Necessary and sufficient conditions for the finite-range well 1/r + 4r to bind

In the continuum in three dimensions, H = −∇² − g v(r) (ħ = 1, mass ½), with v(r) = 1/r + 4r for r < 1 and v = 0 beyond. For angular momenta ℓ = 0, 1, 2, 4, 5, 6 and 12, bound the coupling at which the first bound state appears.

Bounds and their coefficients are rounded outwards (lower bounds down, sufficient couplings up). The table of lower bounds and the errors come from the printed numbers.

With t = ln r and λ = ℓ + ½, a sector binds exactly when some w(t), which stands for √r times the radial function, has ∫(w′² + λ²w²) dt < g∫q w² dt, where q = r²v. Hölder's inequality and the sharp Sobolev inequality on the line then require g^p I(p) ≥ C(2λ)^(2p−1), with I(p) = ∫q^p dt and C = p^p Γ(p)²/((p − 1)^(p−1) Γ(2p)) (Glaser–Martin–Grosse–Thirring). p = 1 is Bargmann's condition.

I(1) = ∫₀¹ [1 + 4r²] dr = 1 + 4/3 = 7/3 ≈ 2.33333, so g ≥ 6λ/7
I(5/4) ≈ 2.65229, so g ≥ 1.1815λ^(6/5)
I(3/2) ≈ 3.19804, so g ≥ 1.1764λ^(4/3)
I(2) = ∫₀¹ [r + 8r³ + 16r⁵] dr = 1/2 + 2 + 8/3 = 31/6 ≈ 5.16667, so g ≥ 1.0160λ^(3/2)
I(3) = ∫₀¹ [r² + 12r⁴ + 48r⁶ + 64r⁸] dr = 1/3 + 12/5 + 48/7 + 64/9 = 5261/315 ≈ 16.7016, so g ≥ 0.75542λ^(5/3)
I(4) = ∫₀¹ [r³ + 16r⁵ + 96r⁷ + 256r⁹ + 256r¹¹] dr = 1/4 + 8/3 + 12 + 128/5 + 64/3 = 1237/20 = 61.85, so g ≥ 0.61186λ^(7/4)
I(6) = ∫₀¹ [r⁵ + 24r⁷ + 240r⁹ + 1280r¹¹ + 3840r¹³ + 6144r¹⁵ + 4096r¹⁷] dr = 1/6 + 3 + 24 + 320/3 + 1920/7 + 384 + 2048/9 = 128479/126 ≈ 1019.67, so g ≥ 0.47027λ^(11/6)
p → ∞ is Hardy's bound. q peaks at r = 1, and q ≤ 5 gives g ≥ λ²/5.

The resulting lower bounds on g are:
ℓ | p = 1 | 5/4 | 3/2 | 2 | 3 | 4 | 6 | ∞
0 | 0.428 | 0.514 | 0.466 | 0.359 | 0.237 | 0.181 | 0.131 | 0.0500
1 | 1.28 | 1.92 | 2.01 | 1.86 | 1.48 | 1.24 | 0.988 | 0.450
2 | 2.14 | 3.54 | 3.99 | 4.01 | 3.47 | 3.04 | 2.52 | 1.25
4 | 3.85 | 7.18 | 8.73 | 9.69 | 9.26 | 8.50 | 7.41 | 4.05
5 | 4.71 | 9.13 | 11.4 | 13.1 | 12.9 | 12.0 | 10.7 | 6.05
6 | 5.57 | 11.1 | 14.2 | 16.8 | 17.1 | 16.1 | 14.5 | 8.45
12 | 10.7 | 24.4 | 34.1 | 44.9 | 50.8 | 50.8 | 48.2 | 31.2

Any trial w gives a sufficient coupling, the left side's integral over the right's. Calogero's has a kink at r = R, and the Sobolev optimizers are smooth.
ℓ = 0: √min(r/R, R/r) with R = 0.77 gives 1/1.6697, or 0.599. √sech(ln(r/0.66)) gives (3π/8)/2.05564, or 0.574.
ℓ = 1: min(r/R, R/r)^(3/2) with R = 0.82 gives 3/1.1446, or 2.63. √sech(3 ln(r/0.76)) gives (9π/8)/1.56602, or 2.257.
ℓ = 2: min(r/R, R/r)^(5/2) with R = 0.85 gives 5/0.89114, or 5.62. sech(5 ln(r/0.78)/2) gives (20/3)/1.44159, or 4.625.
ℓ = 4: min(r/R, R/r)^(9/2) with R = 0.88 gives 9/0.62893, or 14.4. sech(9 ln(r/0.83)/2) gives 12/1.09106, or 11.00.
ℓ = 5: min(r/R, R/r)^(11/2) with R = 0.89 gives 11/0.55056, or 20.0. sech(11 ln(r/0.85)/2) gives (44/3)/0.974296, or 15.06.
ℓ = 6: min(r/R, R/r)^(13/2) with R = 0.9 gives 13/0.49028, or 26.6. sech²(13 ln(r/0.84)/4) gives (104/5)/1.05766, or 19.67.
ℓ = 12: min(r/R, R/r)^(25/2) with R = 0.93 gives 25/0.29926, or 83.6. sech²(25 ln(r/0.89)/4) gives 40/0.700894, or 57.1.

A validated node count gives the true thresholds, and relative errors are measured from the middle of its interval. The table has them for the better upper bound and for the best finite p above. Its last columns share out the latter's loss, unless that is negligible, between the two inequalities, in the true state (uncertified).
ℓ | between | upper bound's error | p | its error | Hölder's share | Sobolev's
0 | 0.5530 and 0.5531 | 3.8% | 5/4 | 7.1% | 90% | 10%
1 | 2.2276 and 2.2277 | 1.3% | 3/2 | 9.8% | 89% | 11%
2 | 4.5282 and 4.5283 | 2.1% | 2 | 11% | 88% | 12%
4 | 10.805 and 10.806 | 1.8% | 2 | 10% | 87% | 13%
5 | 14.733 and 14.734 | 2.2% | 2 | 11% | 85% | 15%
6 | 19.168 and 19.169 | 2.6% | 3 | 11% | 86% | 14%
12 | 55.98 and 55.99 | 2.0% | 3 | 9.3% | 84% | 16%